Beyond T2 with three-electron density matrices: diazomethane (H₂CNN) with C–H at 1.6 Å, (8e, 8o)

The model geometry is planar C2v, with these bond lengths in Å: C–N1 1.29; N1–N2 1.14; each C–H 1.08. Angles: C–N1–N2 180°, H1–C–N1 118°. From there C–H1 and C–H2 are set to 1.6 Å, the pieces moving rigidly. H is the Coulomb Hamiltonian of 8 electrons in the 8 natural orbitals of a ¹A₁ CASSCF/cc-pVDZ solution, with 7 inner orbitals (6 a₁, 1 b₁) kept full. This finite model is defined by its integrals in double precision, and its lower bounds say nothing about the continuum.

Orbitals (C2v labels; main atomic weights):
1 (b₂): in-plane π(N1–N2); N1 2p 52%, N2 2p 25%
2 (a₁): σ(C–H); C 2s 39%, H 1s 38%
3 (b₁): nonbonding π; N2 2p 59%, C 2p 38%
4 (b₂): σ(C–H); H 1s 46%, C 2p 30%
5 (a₁): σ*(C–H); H 1s 61%, C 2s 26%
6 (b₂): mixed; N2 2p 41%, H 1s 27%, N1 2p 18%
7 (b₁): π*(C–N1, N1–N2); N1 2p 36%, C 2p 30%, N2 2p 30%
8 (b₂): σ*(C–H); C 2p 40%, N1 2p 23%, H 1s 20%

The determinant Φ with occupations |22220000⟩ lies at −147.6718 hartree. E is H's lowest singlet eigenvalue, in millihartree (mEh) from there, and −E will be called the correlation energy. How much of the gap that the two-electron conditions leave do the four three-electron conditions close, and which of them matter?

Energy bounds are rounded outwards (lower ones down, upper ones up). The gaps and percentages that follow come from the printed numbers, except the last sentence's shares, which are rounded to add up to 100%.

⟨H⟩ is linear in the one- and two-electron density matrices (the moments), so its minimum under conditions that every state obeys is a lower bound, here certified in interval arithmetic. The minimizing moments are called the optimum. With annihilators a, occupations n = a†a and their total N, ⟨B†B⟩ ≥ 0 for any linear combination B of monomials aa (D), a†a† (Q) or a†a (G). For aaa (T1) or a†aa (T2), the three-electron terms cancel in ⟨B†B + BB†⟩ ≥ 0. The moments are spin-invariant, and obey the sum rules ⟨X(N − 8)⟩ = ⟨XS_z⟩ = 0 for X = 1 or a†a.

Full CI (492 ¹A₁ functions) gives a state Ψ with the leading weights |22220000⟩ 0.852, |22020020⟩ 0.024, |21211100⟩ 0.014, |22202000⟩ 0.011, |21211001⟩ 0.011, |20222000⟩ 0.011. Ψ proves E ≤ −157.9870 and is numerically exact, so a lower bound's gap to that is its own slack. With two-electron moments alone:
conditions | E ≥ | gap | gap over −E | seconds
DQG | −179.7 | 21.713 | 14% | 0.1
DQG+T1 | −165.86 | 7.873 | 5.0% | 0.3
DQG+T1+T2 | −159.444 | 1.457 | 0.92% | 1.8

T1 and T2 each ask only that a sum of two squares be positive. With three-electron moments as further unknowns, each square can be held positive alone: ⟨B†B⟩ ≥ 0 for B of type aaa (D3) and a†a†a† (Q3), which add up to T1, and a†aa (E3) and a†a†a (F3), which add up to T2. The sum rules, now also with X = a†a†aa, tie the 56 electron triples to the 28 pairs. The unknowns grow from 352 to 4,488, and the new conditions are matrices of these sizes, by spatial symmetry.
operators | a₁ | a₂ | b₁ | b₂
D3, Q3, spin 1/2 | 42 | 32 | 42 | 52
D3, Q3, spin 3/2 | 14 | 16 | 14 | 12
E3, F3, spin 1/2 | 128 | 96 | 128 | 160
E3, F3, spin 3/2 | 56 | 48 | 56 | 64

Each line below adds some of them to DQG+T1+T2. An eigenvalue is the least value of a condition's mean square over B with coefficients of norm 1, and the last column has those below −10⁻⁵ of the conditions left out, at the optimum found. That optimum is uncertified. Its three-electron moments do not enter ⟨H⟩ and need not be unique, so one violated inequality can sometimes be mended at no cost, even where the whole condition cannot.
added | E ≥ | gap over −E | share of the DQG+T1+T2 gap closed | seconds | eigenvalues
D3 and Q3 | −159.442 | 0.92% | 0.1% | 48 | E3 −0.0074, F3 −0.0071
E3 | −158.574 | 0.37% | 60% | 51 | D3 −0.00008, Q3 −0.0018, F3 −0.0026
F3 | −158.563 | 0.36% | 60% | 48 | D3 −0.0022, Q3 −0.00007, E3 −0.0032
E3 and F3 | −158.1760 | 0.12% | 87% | 57 | D3 −0.00008, Q3 −0.00005
all four | −158.1728 | 0.12% | 87% | 61 | –

With D3 and Q3, the optimum violates E3, for example on orbitals 2 [σ(C–H)], 3 [nonbonding π], 5 [σ*(C–H)] and 7 [π*(C–N1, N1–N2)]. Take B₁ = a†₇↓a₃↑a₂↑ and B₂ = a†₃↓a₅↑a₃↑.
rounded mean of | Ψ | optimum
B₁†B₁ = n₂↑n₃↑(1−n₇↓) = n₂↑n₃↑ − n₂↑n₃↑n₇↓ | 0.9172 | 0.9140
B₂†B₂ = n₃↑(1−n₃↓)n₅↑ | 0.0019 | 0.0008
B₁†B₂ = n₃↑a†₂↑a†₃↓a₇↓a₅↑ | −0.0350 | −0.0367
In the last column the cross term's size exceeds the Cauchy–Schwarz limit √(0.9140×0.0008) = 0.0270. For B = B₁ + 18B₂, ⟨B†B⟩ = 0.9140 + 324×0.0008 − 36×0.0367 = −0.1480, against 0.2728 in Ψ. T2 lets this pass, because the optimum's ⟨BB†⟩ is about 3.9, which makes up for it. Imposing this 2×2 block alone gains next to nothing.

With E3, the optimum violates F3, for example on orbitals 1 [in-plane π(N1–N2)], 2 [σ(C–H)], 3 [nonbonding π] and 4 [σ(C–H)]. Take B₁ = a†₂↑a†₄↑a₃↓, B₂ = a†₁↑a†₂↑a₃↓ and B₃ = a†₂↑a†₃↑a₄↓.
rounded mean of | Ψ | optimum
B₁†B₁ = (1−n₂↑)n₃↓(1−n₄↑) = n₃↓ − n₂↑n₃↓ − n₃↓n₄↑ + n₂↑n₃↓n₄↑ | 0.00181 | 0.00173
B₂†B₂ = (1−n₁↑)(1−n₂↑)n₃↓ | 0.00086 | 0.00092
B₃†B₃ = (1−n₂↑)(1−n₃↑)n₄↓ | 0.00080 | 0.00067
B₁†B₂ = (1−n₂↑)n₃↓a†₁↑a₄↑ | 0.00027 | 0.00043
B₁†B₃ = −(1−n₂↑)a†₃↑a†₃↓a₄↓a₄↑ | −0.00010 | −0.00065
B₂†B₃ = (1−n₂↑)a†₃↑a†₃↓a₄↓a₁↑ | 0.00003 | 0.00069
For B = B₁ − 2B₂ + 2B₃, the last column gives ⟨B†B⟩ = 0.00173 + 4×0.00092 + 4×0.00067 − 4×0.00043 − 4×0.00065 − 8×0.00069 = −0.00175, against 0.00673 in Ψ. T2 lets this pass, because the optimum's ⟨BB†⟩ is about 0.27, which makes up for it. Imposing this 3×3 block alone gains next to nothing.

With F3, the optimum violates E3, for example on orbitals 3 [nonbonding π], 5 [σ*(C–H)], 6 [mixed], 7 [π*(C–N1, N1–N2)] and 8 [σ*(C–H)]. Take B₁ = a†₅↓a₃↓a₃↑, B₂ = a†₅↓a₇↓a₇↑, B₃ = n₆↑a₅↑ and B₄ = n₈↑a₅↑.
rounded mean of | Ψ | optimum
B₁†B₁ = n₃↑n₃↓(1−n₅↓) = n₃↑n₃↓ − n₃↑n₃↓n₅↓ | 0.90361 | 0.90229
B₂†B₂ = (1−n₅↓)n₇↑n₇↓ | 0.02780 | 0.02816
B₃†B₃ = n₅↑n₆↑ | 0.00211 | 0.00217
B₄†B₄ = n₅↑n₈↑ | 0.00161 | 0.00164
B₁†B₂ = (1−n₅↓)a†₃↑a†₃↓a₇↓a₇↑ | −0.15557 | −0.15595
B₁†B₃ = n₆↑a†₃↑a†₃↓a₅↓a₅↑ | −0.00038 | −0.00099
B₁†B₄ = n₈↑a†₃↑a†₃↓a₅↓a₅↑ | −0.00010 | −0.00018
B₂†B₃ = n₆↑a†₇↑a†₇↓a₅↓a₅↑ | 0.00012 | 0.00159
B₂†B₄ = n₈↑a†₇↑a†₇↓a₅↓a₅↑ | 0.00006 | −0.00128
B₃†B₄ = n₅↑n₆↑n₈↑ | 0.00008 | 0.00026
For B = B₁ + 6B₂ − 4B₃ + 4B₄, the last column gives ⟨B†B⟩ = 0.90229 + 36×0.02816 + 16×0.00217 + 16×0.00164 − 12×0.15595 + 8×0.00099 − 8×0.00018 − 48×0.00159 − 48×0.00128 − 32×0.00026 = −0.03399, against 0.09389 in Ψ. T2 lets this pass, because the optimum's ⟨BB†⟩ is about 2.6, which makes up for it. Imposing this 4×4 block alone gains next to nothing.

The optima can be compared with Ψ. In this selection, n with no arrow counts both spins, and S is an orbital's spin.
rounded mean of | Ψ | all four | DQG+T1+T2 | DQG
n₁ | 1.941 | 1.941 | 1.940 | 1.933
n₂ | 1.932 | 1.932 | 1.931 | 1.918
n₃ | 1.917 | 1.916 | 1.913 | 1.887
n₄ | 1.895 | 1.895 | 1.892 | 1.882
n₅ | 0.096 | 0.096 | 0.097 | 0.111
n₆ | 0.087 | 0.088 | 0.090 | 0.109
n₇ | 0.083 | 0.083 | 0.086 | 0.103
n₈ | 0.050 | 0.050 | 0.051 | 0.057
a†₇↑a†₇↓a₃↓a₃↑ | −0.163 | −0.163 | −0.164 | −0.167
a†₅↑a†₅↓a₂↓a₂↑ | −0.108 | −0.108 | −0.108 | −0.119
a†₅↑a†₅↓a₄↓a₄↑ | −0.106 | −0.106 | −0.106 | −0.135
S₂·S₄ | −0.019 | −0.019 | −0.019 | −0.014
S₅·S₆ | −0.013 | −0.013 | −0.013 | −0.010

So −158.1728 ≤ E ≤ −157.9870. The three-electron conditions divide the gap by about 1.457/0.1858 = 7.8, for 34 times the run time. What is left is the sum of the certificate's squares in Ψ. In the one found, before rounding, F3 holds 50%, E3 holds 46% and the others 4%.